How small can U⁸²⁺ be?

U⁸²⁺ (neon-like uranium) has 10 electrons and a fixed nucleus, with H = Σᵢ(−½∇ᵢ² − 92/rᵢ) + W (continuum, nonrelativistic, atomic units), where W sums 1/rᵢⱼ over 45 pairs. What do bounds on energies prove about ⟨Σrᵢ⟩, ⟨Σrᵢ²⟩ and ⟨Σ1/rᵢ²⟩ in an exact ground state, of energy E?

Bounds are rounded outwards (lower ones down, upper ones up), as are the two percentages that pin ⟨Σ1/rᵢ²⟩. The gap and percentages come from the printed numbers.

The Hartree–Fock determinant 1s² 2s² 2p⁶ ¹S gives E ≤ −16136. So for an observable A and any number t, a lower bound L on H + tA gives, in the ground state, t⟨A⟩ ≥ L − E ≥ L + 16136. Smearing the 10 electrons to Gaussians of width s lowers their repulsion, and their difference from a screening charge (charges q shaped like exp(−r²/a²)) has a positive Coulomb energy. Dropping that square gives Onsager's inequality W ≥ Σᵢu(rᵢ) − D, with u(r) = maxₛ[Σq erf(r/√(a² + s²))/r − 1/(√(2π)s)] and D = ΣΣqq′/√(π(a² + a′²)). That leaves independent electrons, whose lowest levels we add up. At t = 0, (q, a) = (1.4, 0.015), (3.88, 0.039), (4.69, 0.071) gives D ≤ 831.99 (the unrounded sum of self-energies near 52.1, 154, 124 and cross terms near 147, 102, 253). At a few radii, with one term for each Gaussian and the smeared electron's self-energy last, adding the terms as rounded:

r | best s | u(r) | screened charge 92 − ru
0.01 | 0.012 | 75 + 105 + 73 − 33 = 220 | 89.8
0.02 | 0.015 | 57 + 97 + 71 − 27 = 198 | 88.0
0.05 | 0.025 | 27.6 + 67.8 + 61.2 − 16.0 = 140.6 | 85.0
0.1 | 0.048 | 13.9 + 37.9 + 42.3 − 8.3 = 85.8 | 83.4
0.2 | 0.10 | 7.0 + 19.2 + 23.0 − 4.0 = 45.2 | 83.0

Lower bounds on the filled levels of −½∇² − 92/r + u are 1s² −4025.59, 2s² −933.65, 2p⁶ −919.43, so E ≥ −15435.06 − 831.99 ≥ −16268. That gap, 132 or 0.82% of the upper bound's size, gets divided by t, so t can't be small, while a large t distorts the atom.

The virial theorem puts the kinetic energy at T ≤ 16268. Hardy's inequality gives ⟨Σ1/rᵢ²⟩ ≤ 8T ≤ 130144. Filling oscillator shells, 2 × 1.5 + 6 × 2.5 + 2 × 3.5 = 25, gives ⟨Σrᵢ²⟩ ≥ 25²/2T ≥ 0.0192. Filling hydrogenic ones gives ⟨Σ1/rᵢ⟩ ≤ 2√((2/2 + 8/8)T) ≤ 361, so ⟨Σrᵢ⟩ ≥ 10²/361 ≥ 0.277. Adding tA to the one-electron potential, and refitting the screening, gives, around the best t:

A | t | L | ⟨A⟩
Σ1/rᵢ² | −0.01 | −16703 | ≤ 56700
Σ1/rᵢ² | −0.02 | −17182 | ≤ 52300
Σ1/rᵢ² | −0.05 | −18990 | ≤ 57080
Σ1/rᵢ² | 0.015 | −15683 | ≥ 30200
Σ1/rᵢ² | 0.03 | −15165 | ≥ 32366
Σ1/rᵢ² | 0.07 | −14021 | ≥ 30214
Σrᵢ | 2000 | −15282 | ≥ 0.427
Σrᵢ | 5000 | −13886 | ≥ 0.450
Σrᵢ | 10000 | −11710 | ≥ 0.442
Σrᵢ² | 20000 | −15637 | ≥ 0.0249
Σrᵢ² | 50000 | −14820 | ≥ 0.0263
Σrᵢ² | 100000 | −13642 | ≥ 0.0249

With the term 50000r², (q, a) = (1.48, 0.015), (4.01, 0.037), (4.49, 0.061) gives D ≤ 935.35 and, per electron, the lower bounds 1s² −3989.09, 2p⁶ −749.68, 2s² −704.14, so H + tA ≥ −13884.54 − 935.35 ≥ −14820. Hence ⟨Σrᵢ²⟩ ≥ (−14820 + 16136)/50000 ≥ 0.0263.

With the term 5000r, (q, a) = (1.48, 0.015), (4.04, 0.037), (4.47, 0.063) gives D ≤ 923.93 and, per electron, the lower bounds 1s² −3927.24, 2p⁶ −647.47, 2s² −611.25, so H + tA ≥ −12961.80 − 923.93 ≥ −13886. Hence ⟨Σrᵢ⟩ ≥ (−13886 + 16136)/5000 ≥ 0.450.

The term −0.02/r² lowers the effective l of s states to √(¼ − 0.04) − ½ = −0.042. Then (q, a) = (1.4, 0.014), (3.9, 0.038), (4.67, 0.07) gives D ≤ 853.33 and, per electron, the lower bounds 1s² −4394.74, 2s² −975.14, 2p⁶ −931.37, so H + tA ≥ −16327.98 − 853.33 ≥ −17182. Hence ⟨Σ1/rᵢ²⟩ ≤ (−17182 + 16136)/(−0.02) ≤ 52300.

For comparison, per electron in the determinant's (not canonical) orbitals:

subshell | ⟨1/r²⟩ | ⟨r⟩ | ⟨r²⟩
1s | 16772 | 0.0164 | 0.000360
2s | 1959 | 0.0676 | 0.00534
2p | 650 | 0.0570 | 0.00392
sum over all 10 | 41362 | 0.510 | 0.0349

So ⟨Σ1/rᵢ²⟩, of which 1s supplies 81%, is pinned between 78% and 127% of the determinant's value. The bound on ⟨Σrᵢ⟩ reaches 88% (from T alone, 54%), and that on ⟨Σrᵢ²⟩, of which 2p supplies 67%, reaches 75% (from T alone, 55%). Neither gets an upper bound, since for t < 0 the energy is unbounded below.